Order of two Bloch levels at R in an orthorhombic lattice with space group Pmmm

A particle in the infinite continuum has H = −∇² + V, with

V = 0.2 C₁ + 0.2 C₂ − 0.1 C₃
C₁ = cos z
C₂ = cos x cos z
C₃ = cos y cos z

The coordinates are the phases bᵢ·r of the cell's reciprocal basis, so ∇² = ∂x² + 1.5∂y² + 0.5∂z², with energies in units of ħ²b₁²/2m. Reciprocal vectors G = (h, j, l) have integer entries, and |G|² = h² + 1.5j² + 0.5l².

At Bloch vector k = (1/2, 1/2, 1/2), sector A is even under (x, y, z) → (−x, y, z), and odd under (x, −y, z) and (x, y, −z). Sector B is even under (x, y, −z) and (−x, −y, −z), and odd under (−x, y, z). Bound their lowest levels, E_A and E_B, and Δ = E_B − E_A.

Bounds are rounded outwards (lower ones down, upper ones up). Percentages, and bounds on Δ for this V, come from the printed numbers.

Term by term, V ≥ v = −(0.2×1 + 0.2×1 + 0.1×1) = −0.5.

Sector A has symmetrized waves of kinetic energy 0.75, 1.75, 2.75, …, of which nine are needed.

function | kinetic energy t | mean square
f₁ = cos(x/2) sin(y/2) sin(z/2) | 0.75 | 1/8
f₂ = cos(x/2) sin(y/2) sin(3z/2) | 1.75 | 1/8
f₃ = cos(3x/2) sin(y/2) sin(z/2) | 2.75 | 1/8
f₄ = cos(3x/2) sin(y/2) sin(3z/2) | 3.75 | 1/8
f₅ = cos(x/2) sin(3y/2) sin(z/2) | 3.75 | 1/8
f₆ = cos(x/2) sin(y/2) sin(5z/2) | 3.75 | 1/8
f₇ = cos(x/2) sin(3y/2) sin(3z/2) | 4.75 | 1/8
f₈ = cos(3x/2) sin(y/2) sin(5z/2) | 5.75 | 1/8
f₉ = cos(x/2) sin(3y/2) sin(5z/2) | 6.75 | 1/8

C₁f₁ = −(1/2) f₁ + (1/2) f₂
C₂f₁ = −(1/4) f₁ + (1/4) f₂ − (1/4) f₃ + (1/4) f₄
C₃f₁ = (1/4) f₁ − (1/4) f₂ − (1/4) f₅ + (1/4) f₇
Vf₁ = −0.175 f₁ + 0.175 f₂ − 0.05 f₃ + 0.05 f₄ + 0.025 f₅ − 0.025 f₇
C₁f₂ = (1/2) f₁ + (1/2) f₆
C₂f₂ = (1/4) f₁ + (1/4) f₃ + (1/4) f₆ + (1/4) f₈
C₃f₂ = −(1/4) f₁ + (1/4) f₅ − (1/4) f₆ + (1/4) f₉
Vf₂ = 0.175 f₁ + 0.05 f₃ − 0.025 f₅ + 0.175 f₆ + 0.05 f₈ − 0.025 f₉

So f₁ has energy θ = 0.75 − 0.175 = 0.575, and squared couplings (after normalization) w₂ = 0.175² = 0.030625, w₃ = 0.05² = 0.0025, w₄ = 0.05² = 0.0025, w₅ = 0.025² = 0.000625 and w₇ = 0.025² = 0.000625. Orthogonal to f₁ and f₂, H ≥ t + v ≥ 2.75 − 0.5 = 2.25. So E = 0.5459 is a lower bound if the Schur complement of H − E on f₁ and f₂ is nonnegative. Each other function lowers that by at most the product of its couplings over t + v − E, which leaves 1/8 × [[a, b], [b, c]], with
a = 0.0291 − 0.0025/1.7041 − 0.003125/2.7041 − 0.000625/3.7041 ≥ 0.0263
c = 1.2041 − 0.0025/1.7041 − 0.03125/2.7041 − 0.0025/4.7041 − 0.000625/5.7041 ≥ 1.19043
|b| = |0.175 + 0.0025/1.7041 + 0.000625/2.7041| ≤ 0.1767
As a > 0 and ac ≥ b², E_A ≥ 0.5459. From above, f₁ + u f₂ has energy (0.575 + 0.35 u + 1.75 u²)/(1 + u²), and u = −0.15 gives E_A ≤ 0.5496.

Sector B starts at t = 0.75, 1.75, 2.75, …, of which nine are needed.

function | t | mean square
g₁ = sin(x/2) sin(y/2) cos(z/2) | 0.75 | 1/8
g₂ = sin(x/2) sin(y/2) cos(3z/2) | 1.75 | 1/8
g₃ = sin(3x/2) sin(y/2) cos(z/2) | 2.75 | 1/8
g₄ = sin(3x/2) sin(y/2) cos(3z/2) | 3.75 | 1/8
g₅ = sin(x/2) sin(3y/2) cos(z/2) | 3.75 | 1/8
g₆ = sin(x/2) sin(y/2) cos(5z/2) | 3.75 | 1/8
g₇ = sin(x/2) sin(3y/2) cos(3z/2) | 4.75 | 1/8
g₈ = sin(3x/2) sin(y/2) cos(5z/2) | 5.75 | 1/8
g₉ = sin(x/2) sin(3y/2) cos(5z/2) | 6.75 | 1/8

C₁g₁ = (1/2) g₁ + (1/2) g₂
C₂g₁ = −(1/4) g₁ − (1/4) g₂ + (1/4) g₃ + (1/4) g₄
C₃g₁ = −(1/4) g₁ − (1/4) g₂ + (1/4) g₅ + (1/4) g₇
Vg₁ = 0.075 g₁ + 0.075 g₂ + 0.05 g₃ + 0.05 g₄ − 0.025 g₅ − 0.025 g₇
C₁g₂ = (1/2) g₁ + (1/2) g₆
C₂g₂ = −(1/4) g₁ + (1/4) g₃ − (1/4) g₆ + (1/4) g₈
C₃g₂ = −(1/4) g₁ + (1/4) g₅ − (1/4) g₆ + (1/4) g₉
Vg₂ = 0.075 g₁ + 0.05 g₃ − 0.025 g₅ + 0.075 g₆ + 0.05 g₈ − 0.025 g₉

Here θ = 0.75 + 0.075 = 0.825, and w₂ = 0.075² = 0.005625, w₃ = 0.05² = 0.0025, w₄ = 0.05² = 0.0025, w₅ = 0.025² = 0.000625 and w₇ = 0.025² = 0.000625. Keeping g₁ and g₂, with E = 0.816 below 2.75 − 0.5:
a = 0.009 − 0.0025/1.434 − 0.003125/2.434 − 0.000625/3.434 ≥ 0.00579
c = 0.934 − 0.0025/1.434 − 0.00625/2.434 − 0.0025/4.434 − 0.000625/5.434 ≥ 0.929
|b| = |0.075 − 0.0025/1.434 − 0.000625/2.434| ≤ 0.073
As a > 0 and ac ≥ b², E_B ≥ 0.816. From above, g₁ + u g₂ has energy (0.825 + 0.15 u + 1.75 u²)/(1 + u²), and u = −0.081 gives E_B ≤ 0.8190.

So far 0.2664 ≤ Δ ≤ 0.2731, which already puts A lower. Now let P project on a sector's n functions of least kinetic energy, listed above or not. Ritz's upper bound ignores the rest. Schur's lower bound keeps the couplings to them, but lowers V to −0.5 among them. Aronszajn's lowers W = V + 0.5 ≥ 0 to WP(PWP)⁻¹PW, and also bounds the second level, which Temple's inequality needs.

sector | n | Ritz (upper) | Schur | Aronszajn | Temple | (upper − best lower)/splitting | time
A | 1 | 0.575 | 0.529 | 0.535 | 0.529 | 15% | 5 ms
A | 3 | 0.5480 | 0.5461 | 0.5462 | 0.5438 | 0.67% | 4 ms
A | 7 | 0.546423 | 0.546396 | 0.546397 | 0.546318 | 0.0096% | 4 ms
A | 16 | 0.54639923 | 0.54639909 | 0.54639909 | 0.54639828 | 5.2×10⁻⁵% | 5 ms
B | 1 | 0.825 | 0.809 | 0.809 | 0.798 | 5.9% | 5 ms
B | 3 | 0.8180 | 0.8166 | 0.8166 | 0.8142 | 0.52% | 3 ms
B | 7 | 0.816834 | 0.816823 | 0.816823 | 0.816780 | 0.0041% | 4 ms
B | 16 | 0.81682440 | 0.81682430 | 0.81682430 | 0.81682351 | 3.7×10⁻⁵% | 4 ms

Hence 0.27042507 ≤ Δ ≤ 0.27042531, and A is lower. Among all the levels at this k (uncertified), E_A is band 1 and E_B is band 6.

First-order perturbation theory gives Δ = 0.25. Second order gives 0.575 − 0.030625/1 − 0.0025/2 − 0.003125/3 − 0.000625/4 ≈ 0.541927 for A, which is provably too low, by about 1.7% of |Δ|. For B it gives 0.825 − 0.005625/1 − 0.0025/2 − 0.003125/3 − 0.000625/4 ≈ 0.816927, which is provably too high, by about 0.038% of |Δ|.

With λV in place of V, the two unrounded second-order sums predict Δ ≈ 0.25 λ + 0.025 λ².

λ | predicted | certified Δ
−1 | −0.225 | [−0.221, −0.220]
0.25 | 0.0641 | [0.0639, 0.0640]
0.5 | 0.131 | [0.130, 0.131]
1 | 0.275 | [0.270, 0.271]
2 | 0.600 | [0.566, 0.567]
4 | 1.40 | [1.18, 1.19]